BC¹⁰⁺ at a bond length of 0.3: bounding the mean inverse distance from the nucleus of charge 6 from both sides by a moment bootstrap

An electron moves around two fixed nuclei on the z axis: A, of charge 6, at z = −0.15, and B, of charge 5, at z = 0.15. Its distances are a from A and b from B. E is the ground-state energy. In atomic units, without the constant Coulomb energy between A and B,
  H = −∇²/2 + V, with V = −6/a − 5/b.
Take it as known from a trial state that E ≤ −36.5686. The trial state's other means are not bounds, however. The task is to bound the mean inverse distance from the nucleus of charge 6 in the exact state, without a basis set.

The configurations are |a − b| ≤ 0.3 ≤ a + b. Let c = (a² + b² − 0.09)/(2ab), the cosine of the angle between the directions to A and B. The lowest state is unique and has no nodes, so it is a function of a and b. With Δ = ∇²,
  |∇a|² = 1, |∇b|² = 1, ∇a·∇b = c, Δa = 2/a, Δb = 2/b.
The quantity to bound is the mean of O = 1/a. In the trial state, which comes from a large variational calculation, this mean is about 5.75 (computed).

Let ψ be the lowest state, ⟨X⟩ the mean of X with weight |ψ|², and g = ∇ ln ψ. For any function f, ⟨f(H − E)⟩ = 0, which after integrating by parts reads
  ⟨f|g|²/2 + f(V − E) − Δf/4⟩ = 0.
For any vector field Y, integrating by parts gives
  ⟨Y·g + div Y/2⟩ = 0,
where div(h∇v) = ∇h·∇v + hΔv. Here Y and ∇f must stay bounded near the charges, have no jumps, and grow at most like a power, so that no boundary term is left. The bootstrap keeps a few of these identities, forgets that they come from a wave function, and allows any probability distribution of the configuration and of g that satisfies them. The bound is the most extreme mean of any allowed distribution. An identity that this distribution already satisfies can't improve it alone. One that it violates may not either, if other distributions tie with it. To prove a bound, add the identities with multipliers, so that f and Y become sums. Completing the square in g gives
  ⟨f(V − E) − Δf/4 + div Y/2 − |Y|²/(2f)⟩ ≤ 0, provided that f ≥ 0.
As f ≥ 0, this stays true with E raised to −36.5686. Call the function in these brackets U. Then if O + U ≥ C everywhere, ⟨O⟩ ≥ C, and if O − U ≤ C everywhere, ⟨O⟩ ≤ C. “Proved” means that this was verified rigorously for all configurations by Bernstein subdivision. Proved bounds are rounded outwards. Limits are for ε → 0⁺, and a vanishing probability can still add to a mean that is large there. The distributions are rounded, so they meet even the kept identities only to within about 3% of their terms.

Each round scans a list of 27 simple identities for single additions, taking each f with its matching Y. It also looks for groups, by adding all the identities up to some degree and, if they gain, dropping the least useful in turn. It sets aside additions that gain too little, are numerically doubtful, or would bring more than 6 new identities or 14 in all. Of the rest it keeps the one with the largest estimate of ln(old gap/new gap)/(n + 1), even if another has a better bound. Here n is the number of identities added, and the gap is to the trial state's mean of O. Any other additions shown are picked afterwards, and only if their bounds are worse and don't nearly tie. The tests on the distributions also come afterwards, and play no part in the choice.

First the lower bound. Start with (1), (2) and (3):
  (1) f = 1: ⟨|g|²⟩/2 − 6⟨1/a⟩ − 5⟨1/b⟩ − E = 0.
  (2) Y = ∇a: ⟨∇a·g⟩ + ⟨1/a⟩ = 0.
  (3) Y = ∇b: ⟨∇b·g⟩ + ⟨1/b⟩ = 0.
With f = 0.166 and Y = −0.001∇a + 0.83∇b, ⟨O⟩ ≥ 4 is proved.
The allowed distribution with the smallest ⟨O⟩ is about this one (computed), which no wave function has:
  probability 0.59 at a = 0.3, b = 0.4 (on the side of A), with g = 0.006∇a − 5∇b
  probability 0.41 at a = 0.2, b = 0.5 (on the axis, on the side of A), with g = 0.006∇a − 5∇b
  probability 2.7ε at a = 0.3 + ε, b = ε (at B), with g = 0.006∇a − 5∇b

Round 1. Some of the candidate identities, tested on this distribution with E = −36.5686:
  (4) f = ab: ⟨ab|g|²⟩/2 − ⟨a/b⟩/2 − ⟨b/a⟩/2 − 5⟨a⟩ − 6⟨b⟩ − ⟨c⟩/2 − E⟨ab⟩ = 0.
    Here the left side is 1.39 − 0.71 − 0.91 − 1.30 − 2.65 − 0.40 + 4.09 ≈ −0.49.
  (5) Y = ab∇a: ⟨ab∇a·g⟩ + 3⟨b⟩/2 + ⟨ac⟩/2 = 0.
    Here the left side is −0.440 + 0.662 + 0.100 ≈ 0.322.
  (6) Y = ab∇b: ⟨ab∇b·g⟩ + 3⟨a⟩/2 + ⟨bc⟩/2 = 0.
    Here the left side is −0.558 + 0.389 + 0.181 ≈ 0.012.
  (7) Y = b∇b: ⟨b∇b·g⟩ + 3/2 = 0.
    Here the left side is −2.20 + 1.50 ≈ −0.70.
  (8) f = a: ⟨a|g|²⟩/2 − ⟨1/a⟩/2 − 6 − 5⟨a/b⟩ − E⟨a⟩ = 0.
    Here the left side is 3.23 − 2.01 − 6.00 − 7.08 + 9.47 ≈ −2.39.
  (9) Y = a∇b: ⟨a∇b·g⟩ + ⟨a/b⟩ + ⟨c⟩/2 = 0.
    Here the left side is −1.29 + 1.42 + 0.40 ≈ 0.53.
  (10) f = b²: ⟨b²|g|²⟩/2 − 3/2 − 6⟨b²/a⟩ − 5⟨b⟩ − E⟨b²⟩ = 0.
    Here the left side is 2.46 − 1.50 − 4.96 − 2.21 + 7.20 ≈ 0.99.
  (11) Y = b²∇a: ⟨b²∇a·g⟩ + ⟨b²/a⟩ + ⟨bc⟩ = 0.
    Here the left side is −0.826 + 0.827 + 0.362 ≈ 0.363.
  (12) Y = b²∇b: ⟨b²∇b·g⟩ + 2⟨b⟩ = 0.
    Here the left side is −0.984 + 0.882 ≈ −0.102.
  (13) f = b: ⟨b|g|²⟩/2 − ⟨1/b⟩/2 − 5 − 6⟨b/a⟩ − E⟨b⟩ = 0.
    Here the left side is 5.5 − 2.5 − 5.0 − 10.9 + 16.1 ≈ 3.2.
  (14) Y = b∇a: ⟨b∇a·g⟩ + ⟨b/a⟩ + ⟨c⟩/2 = 0.
    Here the left side is −1.81 + 1.81 + 0.40 ≈ 0.40.
Adding identities to those kept so far would give (computed):
  (4), (5) and (6): ⟨O⟩ ≥ 4.04
  (7), (8) and (9): ⟨O⟩ ≥ 4.88
  (10), (11) and (12): no gain (meaning under about 1% of what is left to gain)
  (7), (13) and (14): no gain
Keep (7), (8) and (9). Leaving one of them out would give, for example (computed):
  (8) and (9) alone: ⟨O⟩ ≥ 4.30
  (7) and (8) alone: no gain
With f = 0.228 + 0.54a and Y = ∇a + (0.45 + 5a − 0.5b)∇b, ⟨O⟩ ≥ 4.85 is proved.
The allowed distribution with the smallest ⟨O⟩ is about this one (computed), which no wave function has:
  probability 0.62 at a = 0.186, b = 0.336 (on the side of A), with g = −3.04∇a − 3.69∇b
  probability 0.24 at a = 0.53, b = 0.23 (on the axis, on the side of B), with g = −1.94∇a − 5.81∇b
  probability 0.14 at a = 0.125, b = 0.175 (between A and B, on the side of A), with g = −3.38∇a − 3.34∇b
  probability 1.3ε at a = 0.3 + ε, b = ε (at B), with g = −2.56∇a − 5∇b

Round 2. Some of the candidate identities, tested on this distribution with E = −36.5686:
  (15) Y = a∇a: ⟨a∇a·g⟩ + 3/2 = 0.
    Here the left side is −1.53 + 1.50 ≈ −0.03.
  (10) as above.
    Here the left side is 1.54 − 1.50 − 2.61 − 1.44 + 3.18 ≈ −0.83.
  (5) as above.
    Here the left side is −0.410 + 0.432 + 0.081 ≈ 0.103.
  (6) as above.
    Here the left side is −0.424 + 0.390 + 0.063 ≈ 0.029.
  (16) Y = a²∇b: ⟨a²∇b·g⟩ + ⟨a²/b⟩ + ⟨ac⟩ = 0.
    Here the left side is −0.632 + 0.486 + 0.163 ≈ 0.017.
  (17) Y = a²∇a: ⟨a²∇a·g⟩ + 2⟨a⟩ = 0.
    Here the left side is −0.624 + 0.520 ≈ −0.104.
  (14) as above.
    Here the left side is −1.42 + 1.42 + 0.19 ≈ 0.19.
  (18) f = a²: ⟨a²|g|²⟩/2 − 3/2 − 5⟨a²/b⟩ − 6⟨a⟩ − E⟨a²⟩ = 0.
    Here the left side is 2.38 − 1.50 − 2.43 − 1.56 + 3.33 ≈ 0.22.
  (13) as above.
    Here the left side is 5.1 − 2.5 − 5.0 − 8.5 + 10.5 ≈ −0.4.
Adding identities to those kept so far would give (computed):
  (14): ⟨O⟩ ≥ 4.95
  (5), (6), (10), (15), (16) and (17): ⟨O⟩ ≥ 5.47
  (16), (17) and (18): ⟨O⟩ ≥ 5.14
  (13) and (14): ⟨O⟩ ≥ 4.96
Keep (5), (6), (10), (15), (16) and (17). Leaving one of them out would give, for example (computed):
  (5), (6), (10), (15) and (16) alone: ⟨O⟩ ≥ 5.29
  (5), (6), (10), (15) and (17) alone: ⟨O⟩ ≥ 5.39
With f = 0.2077 + 1.66a + 0.12b² and Y = (1.15 + 6.5a − 10a² + 8ab)∇a + (0.49 + 7.6a − 0.06b + 9a² − 6ab)∇b, ⟨O⟩ ≥ 5.46 is proved.

Round 3. Adding identities to those kept so far would give (computed):
  (13) and (14): ⟨O⟩ ≥ 5.647
  (12): ⟨O⟩ ≥ 5.533
Keep (13) and (14). Leaving one of them out would give, for example (computed):
  (14) alone: ⟨O⟩ ≥ 5.498
  (13) alone: ⟨O⟩ ≥ 5.571
With f = 0.2737 + 1.822a − 0.6b + 0.03b² and Y = (1.603 + 5.3a − 3.7b − 7.9a² + 16ab)∇a + (0.2985 + 9.4a − 0.48b + 8a² − 16ab)∇b, ⟨O⟩ ≥ 5.642 is proved.

Now the upper bound. Start with (1), (2) and (3).
With f = 0.14 and Y = 1.84∇a + 0.7∇b, ⟨O⟩ ≤ 18 is proved.
The allowed distribution with the largest ⟨O⟩ is about this one (computed), which no wave function has:
  probability 1 at a = 0.2, b = 0.5 (on the axis, on the side of A), with g = −13.1∇a − 5∇b
  probability 16ε at a = 0.3 + ε, b = ε (at B), with g = −13.1∇a − 5∇b
  probability 13ε at a = ε, b = 0.3 + ε (at A), with g = −13.1∇a − 5∇b

Round 1. Some of the candidate identities, tested on this distribution with E = −36.5686:
  (4) as above.
    Here the left side is 16.4 − 2.6 − 3.2 − 1.0 − 3.0 − 0.5 + 3.7 ≈ 9.8.
  (5) as above.
    Here the left side is −1.81 + 0.75 + 0.10 ≈ −0.96.
  (6) as above.
    Here the left side is −1.81 + 0.30 + 0.25 ≈ −1.26.
  (13) as above.
    Here the left side is 81.9 − 9.0 − 5.0 − 38.4 + 18.3 ≈ 47.8.
  (14) as above.
    Here the left side is −9.05 + 6.40 + 0.50 ≈ −2.15.
  (18) as above.
    Here the left side is 6.55 − 1.50 − 7.60 − 1.20 + 1.46 ≈ −2.29.
  (17) as above.
    Here the left side is −0.724 + 0.400 ≈ −0.324.
  (16) as above.
    Here the left side is −0.72 + 1.52 + 0.20 ≈ 1.00.
  (15) as above.
    Here the left side is −3.62 + 1.50 ≈ −2.12.
  (8) as above.
    Here the left side is 32.8 − 9.0 − 6.0 − 26.0 + 7.3 ≈ −0.9.
  (9) as above.
    Here the left side is −3.62 + 5.20 + 0.50 ≈ 2.08.
Adding identities to those kept so far would give (computed):
  (4), (5) and (6): no gain
  (16), (17) and (18): ⟨O⟩ ≤ 8.9
  (13), (14) and (15): ⟨O⟩ ≤ 7.7
  (8), (9) and (15): ⟨O⟩ ≤ 9.6
Keep (13), (14) and (15). Leaving one of them out would give, for example (computed):
  (13) and (14) alone: ⟨O⟩ ≤ 10.8
  (13) and (15) alone: ⟨O⟩ ≤ 17.5
With f = 0.038 + 1.09b and Y = (0.2 − 0.75a + 10b)∇a + ∇b, ⟨O⟩ ≤ 7.76 is proved.
The allowed distribution with the largest ⟨O⟩ is about this one (computed), which no wave function has:
  probability 0.506 at a = 0.085, b = 0.36 (on the side of A), with g = −8.68∇a − 2.3∇b
  probability 0.4 at a = 0.297, b = 0.08 (on the side of B), with g = −6.21∇a − 7.99∇b
  probability 0.094 at a = 0.25, b = 0.05 (between A and B, on the side of B), with g = −5.54∇a − 10.8∇b
  probability 0.038ε at a = 1/ε, b = 1/ε + 0.3 (far away, on the axis, on the side of A), with g = −8.49∇a

Round 2. Some of the candidate identities, tested on this distribution with E = −36.5686:
  (9) as above.
    Here the left side is −1.85 + 2.07 + 0.17 ≈ 0.39.
  (8) as above.
    Here the left side is 10.7 − 3.8 − 6.0 − 10.4 + 8.2 ≈ −1.3.
  (7) as above.
    Here the left side is −2.25 + 1.50 ≈ −0.75.
  (4) as above.
    Here the left side tends to +∞.
  (5) as above.
    Here the left side tends to −∞.
  (6) as above.
    Here the left side tends to −∞.
  (10) as above.
    Here the left side tends to +∞.
  (11) as above.
    Here the left side tends to −∞.
  (12) as above.
    Here the left side tends to −∞.
Adding identities to those kept so far would give (computed):
  (9): ⟨O⟩ ≤ 7.20
  (4), (5) and (6): ⟨O⟩ ≤ 7.66
  (7) and (8): ⟨O⟩ ≤ 6.75
  (10), (11) and (12): ⟨O⟩ ≤ 7.29
Keep (7) and (8). Leaving one of them out would give, for example (computed):
  (8) alone: ⟨O⟩ ≤ 7.06
  (7) alone: ⟨O⟩ ≤ 7.21
With f = 0.43 − 0.7a + 0.7b and Y = (2.16 − 6a + 8b)∇a + (1.8 − 2b)∇b, ⟨O⟩ ≤ 6.8 is proved.

Round 3. Adding identities to those kept so far would give (computed):
  (16), (17) and (18): ⟨O⟩ ≤ 6.14
  (9): no gain
  (4), (5) and (6): ⟨O⟩ ≤ 6.29
Keep (16), (17) and (18). Leaving one of them out would give, for example (computed):
  (16) and (18) alone: ⟨O⟩ ≤ 6.37
With f = 0.823 − 2.6a + 0.24b + 2.3a² and Y = (3.93 − 16a + 4b + 16a²)∇a + (1.7 − 2b − 2a²)∇b, ⟨O⟩ ≤ 6.16 is proved.
The allowed distribution with the largest ⟨O⟩ is about this one (computed), which no wave function has:
  probability 0.374 at a = 0.111, b = 0.318 (on the side of A), with g = −5.67∇a − 1.6∇b
  probability 0.34 at a = 0.352, b = 0.394 (on the side of A), with g = −6.46∇a − 2.31∇b
  probability 0.23 at a = 0.256, b = 0.094 (on the side of B), with g = −3.81∇a − 4.18∇b
  probability 0.035 at a = 0.04, b = 0.34 (on the axis, on the side of A), with g = −5.81∇a − 1.3∇b
  probability 0.021 at a = 0.5, b = 0.2 (on the axis, on the side of B), with g = −5∇a − 5.48∇b

Round 4. Some of the candidate identities, tested on this distribution with E = −36.5686:
  (4) as above.
    Here the left side is 2.05 − 0.56 − 0.92 − 1.16 − 1.74 − 0.17 + 2.50 ≈ 0.00.
  (6) as above.
    Here the left side is −0.404 + 0.348 + 0.070 ≈ 0.014.
  (5) as above.
    Here the left side is −0.500 + 0.436 + 0.044 ≈ −0.020.
  (12) as above.
    Here the left side is −0.530 + 0.581 ≈ 0.051.
Adding identities to those kept so far would give (computed):
  (4), (5) and (6): ⟨O⟩ ≤ 6.00
  (12): ⟨O⟩ ≤ 6.13
Keep (4), (5) and (6). Leaving one of them out would give, for example (computed):
  (4) and (6) alone: ⟨O⟩ ≤ 6.12
With f = 0.7993 − 2.3a + 0.723b + 2.2a² − 1.2ab and Y = (3.8 − 13.64a + 6.7b + 14a² − 10ab)∇a + (1.904 − 1.6b − a² + 0.6ab)∇b, ⟨O⟩ ≤ 6.02 is proved.

Together, 5.642 ≤ ⟨O⟩ ≤ 6.02.